Heisenberg network of five spins with a staggered mode

With Pauli matrices X, Y, Z, and no cut-off on the quanta, whose energy is the unit,
H = h + a†a + gV(a + a†), g = 0.2,
h = 0.5(Z₁ + Z₂ + Z₃ + Z₄ + Z₅) + 0.25(X₁X₂ + Y₁Y₂ + Z₁Z₂ + X₁X₄ + Y₁Y₄ + Z₁Z₄ + X₂X₃ + Y₂Y₃ + Z₂Z₃ + X₂X₅ + Y₂Y₅ + Z₂Z₅ + X₃X₄ + Y₃Y₄ + Z₃Z₄ + X₃X₅ + Y₃Y₅ + Z₃Z₅),
V = Z₁ − Z₂ + Z₃ − Z₄ + Z₅.
Enclose the lowest energy E.

Bounds are rounded outwards (lower ones down, upper ones up). Gaps come from the printed numbers.

h has the lowest level −2.589. With |A|² = A†A, dropping |a + gV|² leaves h − 0.04V² ≥ −3.160, where
V² = 5 − 2(Z₁Z₂ − Z₁Z₃ + Z₁Z₄ − Z₁Z₅ + Z₂Z₃ − Z₂Z₄ + Z₂Z₅ + Z₃Z₄ − Z₃Z₅ + Z₄Z₅).
The bound ignores the commutators
C = [h, V] = i(X₁Y₂ − Y₁X₂ + X₁Y₄ − Y₁X₄ − X₂Y₃ + Y₂X₃ − X₂Y₅ + Y₂X₅ + X₃Y₄ − Y₃X₄),
D = [V, C] = −4(X₁X₂ + Y₁Y₂ + X₁X₄ + Y₁Y₄ + X₂X₃ + Y₂Y₃ + X₂X₅ + Y₂Y₅ + X₃X₄ + Y₃Y₄),
C†C = 10 − 2(Z₁Z₂ + Z₁Z₄ − X₁X₅ − Y₁Y₅ + Z₂Z₃ + Z₂Z₅ + Z₃Z₄ − X₃X₅ − Y₃Y₅) + 4(X₁X₃ + Y₁Y₃ + X₂X₄ + Y₂Y₄) − 2(X₁X₂Y₃Y₄ + X₁Y₂Y₃X₄ + Y₁X₂X₃Y₄ + Y₁Y₂X₃X₄ + X₁X₂Y₄Y₅ − X₁Y₂Y₄X₅ − Y₁X₂X₄Y₅ + Y₁Y₂X₄X₅ + X₂X₃Y₄Y₅ − X₂Y₃X₄Y₅ − Y₂X₃Y₄X₅ + Y₂Y₃X₄X₅) + 4(X₁Y₂X₃Y₄ + Y₁X₂Y₃X₄).

Eigenstates have ⟨[H, Va]⟩ = ⟨(C − V)a − gV²⟩ = 0. Adding cg times this and its adjoint turns the square into |a + g(1 − c)V − gcC|², and leaves h − g²[(1 + c²)V² − c(1 − c)D + c²C†C]. Its lowest level, a lower bound on E for any c, is at least −3.105 at c = 0.1, −3.094 at 0.15, −3.094 at 0.2, −3.104 at 0.25 and −3.127 at 0.3 (near the best of eleven values tried, 10 ms in all). For c = 0.2 the operator is
h − 0.0416V² + 0.0064D − 0.0016C†C = −0.224 + 0.5(Z₁ + Z₂ + Z₃ + Z₄ + Z₅) + 0.2244(X₁X₂ + Y₁Y₂ + X₁X₄ + Y₁Y₄ + X₂X₃ + Y₂Y₃ + X₂X₅ + Y₂Y₅ + X₃X₄ + Y₃Y₄) + 0.3364(Z₁Z₂ + Z₁Z₄ + Z₂Z₃ + Z₂Z₅ + Z₃Z₄) − 0.0064(X₁X₃ + Y₁Y₃ + X₂X₄ + Y₂Y₄) − 0.0832(Z₁Z₃ + Z₁Z₅ + Z₂Z₄ − Z₄Z₅) − 0.0032(X₁X₅ + Y₁Y₅) + 0.2468(X₃X₅ + Y₃Y₅) + 0.1668Z₃Z₅ + 0.0032(X₁X₂Y₃Y₄ + X₁Y₂Y₃X₄ + Y₁X₂X₃Y₄ + Y₁Y₂X₃X₄ + X₁X₂Y₄Y₅ − X₁Y₂Y₄X₅ − Y₁X₂X₄Y₅ + Y₁Y₂X₄X₅ + X₂X₃Y₄Y₅ − X₂Y₃X₄Y₅ − Y₂X₃Y₄X₅ + Y₂Y₃X₄X₅) − 0.0064(X₁Y₂X₃Y₄ + Y₁X₂Y₃X₄).

The adiabatic bound works with the coordinate q = (a + a†)/2 instead. The zero-point energy of an oscillator of frequency κ gives a†a ≥ (1 − κ²)q² − (1 − κ)/2, and what is left can be minimized at each q. The lowest level of h + 0.4qV is concave in q, so it lies above its chords, and its slope is at most 2 in size. At q = −1.2, −1, …, 1.2 it is at least −3.495, −3.285, −3.083, −2.894, −2.725, −2.601, −2.589, −2.739, −2.986, −3.282, −3.607, −3.949, −4.303. With κ = 0.3 the worst piece is −2.239 − 1.71q + 0.91q² − 0.35, at q ≈ 0.940, so E ≥ −3.393. A finer and wider grid gives −3.391 at κ = 0.3, and a coherent state at q = 0.85 gives E ≤ −2.967.

Ritz gives −2.844 with 1 quantum, −2.958 with 2, −3.0169 with 4 and −3.0209473 with 8. From below, E ≥ x if every 32×32 pivot Fₙ = h + n − x − (n + 1)g²VFₙ₊₁⁻¹V is positive, where a completed square shows Fₙ ≥ n/2 for large n. With that and Ritz at 17 quanta, E is in [−3.0209491, −3.0209490] (40 ms). Relative to the shift from h's level (≈ 0.432) the gaps are 32% (square), 17% (commutator) and 86% (adiabatic).

uncertified means | h | V² | D | C†C
lowest level at c = 0 | −2.46 | 17.35 | 18.98 | 13.89
at c = 0.2 | −2.41 | 18.52 | 17.63 | 14.46
Ritz state, with ⟨a†a⟩ ≈ 0.61 | −2.32 | 19.28 | 16.03 | 17.64

As g varies, with the lower bounds on the left:
g | square | commutator (c) | adiabatic (κ) | E | coherent state
0.05 | −2.618 | −2.611 (0.25) | −2.671 (0.9) | [−2.605, −2.604] | −2.591
0.1 | −2.708 | −2.684 (0.2) | −2.821 (0.7) | [−2.660, −2.659] | −2.606
0.15 | −2.879 | −2.830 (0.2) | −3.052 (0.45) | [−2.778, −2.777] | −2.701
0.2 | −3.160 | −3.094 (0.2) | −3.391 (0.3) | [−3.021, −3.020] | −2.967
0.3 | −4.157 | −4.093 (0.1) | −4.488 (0.1) | [−4.035, −4.034] | −4.016
0.4 | −5.761 | −5.718 (0.05) | −6.152 (0.05) | [−5.675, −5.674] | −5.665